A particle in a wavy disc with the harmonics 2, 4 and 5

A hard wall follows (0.6ρ cos t, ρ sin t), with ρ = 1 + 0.15 cos 2t − 0.05 cos 4t + 0.05 cos 5t. Bound the lowest eigenvalue λ of the continuum −∇² inside.

Bounds, including those on the sums u and v, are rounded outwards (lower ones down, upper ones up). Percentages come from the printed bounds.

The area is 0.60825π, so Faber–Krahn gives λ ≥ 9.507. In polar coordinates, these two sums solve −∇²ψ = k²ψ exactly, for k = 3.09 and 3.25:

u = J₀(3.09r) + 0.03 J₁(3.09r) cos θ − 0.48 J₂(3.09r) cos 2θ + 0.26 J₃(3.09r) cos 3θ − 0.71 J₄(3.09r) cos 4θ + 2.3 J₅(3.09r) cos 5θ
v = J₀(3.25r) + 0.06 J₁(3.25r) cos θ − 0.3 J₂(3.25r) cos 2θ + 0.08 J₃(3.25r) cos 3θ − 0.86 J₄(3.25r) cos 4θ + 2.4 J₅(3.25r) cos 5θ

Along the part of the wall that symmetry doesn't repeat, with each term rounded to four decimals and left out if that gives zero:

t | r, θ | u on the wall | v on the wall
0° | 0.690, 0.0° | 0.1484 + 0.0169 − 0.1830 + 0.0392 − 0.0303 + 0.0218 = 0.0130 | 0.0869 + 0.0330 − 0.1210 + 0.0136 − 0.0438 + 0.0287 = −0.0026
15° | 0.710, 24.1° | 0.1146 + 0.0153 − 0.1261 + 0.0128 + 0.0036 − 0.0125 = 0.0077 | 0.0523 + 0.0295 − 0.0831 + 0.0044 + 0.0053 − 0.0164 = −0.0080
30° | 0.762, 43.9° | 0.0264 + 0.0114 − 0.0078 − 0.0328 + 0.0427 − 0.0264 = 0.0135 | −0.0366 + 0.0217 − 0.0051 − 0.0113 + 0.0613 − 0.0346 = −0.0046
45° | 0.837, 59.0° | −0.0899 + 0.0073 + 0.1033 − 0.0604 + 0.0326 + 0.0222 = 0.0151 | −0.1509 + 0.0134 + 0.0665 − 0.0206 + 0.0466 + 0.0288 = −0.0162
60° | 0.894, 70.9° | −0.1689 + 0.0041 + 0.1791 − 0.0581 − 0.0170 + 0.0691 = 0.0083 | −0.2259 + 0.0073 + 0.1139 − 0.0197 − 0.0241 + 0.0896 = −0.0589
75° | 0.874, 80.9° | −0.1428 + 0.0021 + 0.2141 − 0.0304 − 0.0542 + 0.0451 = 0.0339 | −0.2014 + 0.0038 + 0.1368 − 0.0103 − 0.0771 + 0.0586 = −0.0896
90° | 0.800, 90.0° | −0.0344 + 0.2122 − 0.0504 = 0.1274 | −0.0968 + 0.1377 − 0.0723 = −0.0314
105° | 0.780, 99.1° | −0.0020 − 0.0025 + 0.1971 + 0.0239 − 0.0371 − 0.0272 = 0.1522 | −0.0649 − 0.0047 + 0.1284 + 0.0082 − 0.0533 − 0.0355 = −0.0218
120° | 0.848, 109.1° | −0.1060 − 0.0046 + 0.1740 + 0.0523 − 0.0143 − 0.0549 = 0.0465 | −0.1664 − 0.0083 + 0.1118 + 0.0178 − 0.0205 − 0.0715 = −0.1371
135° | 0.895, 121.0° | −0.1707 − 0.0065 + 0.1073 + 0.0691 + 0.0406 − 0.0297 = 0.0101 | −0.2276 − 0.0115 + 0.0683 + 0.0234 + 0.0576 − 0.0386 = −0.1284
150° | 0.824, 136.1° | −0.0717 − 0.0105 − 0.0084 + 0.0390 + 0.0556 + 0.0376 = 0.0416 | −0.1333 − 0.0194 − 0.0054 + 0.0133 + 0.0795 + 0.0491 = −0.0162
165° | 0.693, 155.9° | 0.1430 − 0.0154 − 0.1228 − 0.0121 + 0.0034 + 0.0112 = 0.0073 | 0.0814 − 0.0300 − 0.0811 − 0.0042 + 0.0048 + 0.0148 = −0.0143
180° | 0.630, 180.0° | 0.2547 − 0.0174 − 0.1636 − 0.0313 − 0.0219 − 0.0143 = 0.0062 | 0.1966 − 0.0344 − 0.1090 − 0.0109 − 0.0318 − 0.0188 = −0.0083

A fine grid with a bound on the second derivative proves u ≥ 0.0038 and v ≤ −0.0026 on the whole wall. As v(0) = 1, a nodal domain of v lies inside, so λ ≤ 3.25² = 10.5625. If u were negative somewhere inside, that nodal domain would have the level 3.09², and so by Faber–Krahn an area of at least 0.6056π. For r ≤ 0.1, |Jₘ(x)| ≤ (x/2)ᵐ/m! gives u ≥ J₀(0.309) − 0.011 > 0. The remaining area 0.59825π is too small. So u is positive, and by Barta λ ≥ 3.09² = 9.5481. Linear programs for the coefficients, which must leave a margin for the gaps in the grid, give:

highest order | lower | upper | gap/upper | time
0 | 7.1 | 14.6 | 51% | 0.2 s
1 | 7.1 | 13.3 | 47% | 0.5 s
2 | 8.5 | 11.4 | 25% | 0.4 s
4 | 9.1 | 10.8 | 16% | 0.4 s
7 | 9.74 | 10.39 | 6.3% | 0.7 s
11 | 9.92 | 10.25 | 3.2% | 1.0 s
17 | 10.01 | 10.17 | 1.6% | 1.6 s

The best lower bound, 10.01, beats Faber–Krahn by 5.3%.